Two qubits with YY coupling, and one mode with bond coupling

With Pauli matrices X, Y, Z and an untruncated oscillator a, in units of a's quantum,
H = 1.5(Z₁ + Z₂) + Y₁Y₂ + a†a + 0.4Y₁Y₂(a + a†).
Bound the ground energy E from below, by sums of squares and by constraints on the ground state's moments.

Bounds are rounded outwards (lower ones down, upper ones up). Gaps and percentages come from the printed numbers.

H is real and commutes with Z₁Z₂ and the relabelling (2 → 1, 1 → 2). A Ritz state with up to 6 quanta gives E ≤ −3.19928994, which is S ≈ 0.0370 below the uncoupled level at −3.1623. Dropping the square A†A with A = 0.4Y₁Y₂ + a leaves −0.16 + 1.5(Z₁ + Z₂) + Y₁Y₂, so E ≥ −3.3223, a gap of 3.3 S.

Any other squares A†A may be dropped too, if what remains acts on the qubits alone. Letting A combine a, a† and qubit operators of the same symmetry gives −3.19954, closing 99.8% of that gap. No single further pair of terms, a symmetrized Pauli operator times a lowering and a raising operator, gains much.

Pruned and rounded, such a certificate is H = R + Σ Qᵢⱼvᵢ†vⱼ, with Q positive semidefinite and given by its lower triangle:
v = (Z₁ + Z₂, X₁X₂, i(X₁Y₂ + Y₁X₂), Y₁Y₂, a, a†),
Q = [0.044; 0.113, 0.514; −0.125, −0.333, 0.394; −0.12, −0.109, 0.417, 0.711; 0.027, 0.071, 0.081, 0.318, 0.982; −0.027, −0.071, 0.081, 0.082, 0, 0.018].
Expanding reproduces H's terms with oscillators, here up to adjoints and relabelling:
Y₁Y₂a: 0.318 + 0.082 = 0.4
a†a: 0.982 + 0.018 = 1
Z₁a: 0.027 − 0.027 = 0
X₁X₂a: 0.071 − 0.071 = 0
iX₁Y₂a: −0.081 + 0.081 = 0
What remains is R = −2.119 + 0.5(X₁X₂ + Y₁Y₂) − 1.094Z₁Z₂, whose lowest eigenvalue gives E ≥ −3.213. This short version closes 89% of the first gap.

Allowing every A that is linear in the oscillator is the same as minimizing ⟨H⟩ over moments of degree 2 with all ⟨A†A⟩ ≥ 0, and gives −3.1992916. An eigenstate also has ⟨[H, O]⟩ = 0.
A ground state has ⟨O†[H, O]⟩ ≥ 0 as well, since O cannot lower its energy. One case limits the fourth moment:
O = a²: ⟨0.8Y₁Y₂a†²a + 2a†²a²⟩ ≤ 0.

In the table O runs over the products whose commutator fits the degree, and ⟨Oᵢ†[H, Oⱼ]⟩ is a positive matrix. A row keeps the bound from a subset of its constraints if that came out higher.
constraints | moments | lower bound | gap/S | time
degree 2: squares | 21 | −3.1992916 | 4.5e-5 | 10 ms
and [H, O] | 21 | −3.19929045 | 1.4e-5 | 10 ms
and O†[H, O] | 21 | −3.19929045 | 1.4e-5 | 40 ms
degree 4: squares alone | 50 | −3.1992916 | 4.5e-5 | 20 ms
and O†[H, O] for O = a² | 50 | −3.19928997 | 8.1e-7 | 30 ms
and [H, O] | 50 | −3.19928996* | 5.4e-7 | 30 ms
and O†[H, O] | 50 | −3.19928996* | 5.4e-7 | 80 ms
*Proved, but the solver was too inaccurate to tell whether these constraints give more.
Squares of degree 4 alone gain nothing, as their quartic terms cannot cancel. The solver's residuals are bounded with the ground state's ‖aᵏψ‖ ≤ 0.4ᵏ, which follows from taking those powers for O. Maximizing ⟨H⟩ under the last row's constraints gives E ≤ −3.1992899 with no trial state.

With ⟨H⟩ held below the Ritz bound, the sixth row encloses these moments of the equal mixture of ground states:
moment | first row's optimum (uncertified) | proved
⟨Z₁⟩ | −0.934 | [−0.9345, −0.9344]
⟨Y₁Y₂⟩ | −0.341 | [−0.3408, −0.3407]
⟨Y₁Y₂a⟩ | −0.096 | [−0.0961, −0.0960]
⟨a²⟩ | 0.038 | [0.0384, 0.0385]
⟨a†a⟩ | 0.022 | [0.0216, 0.0217]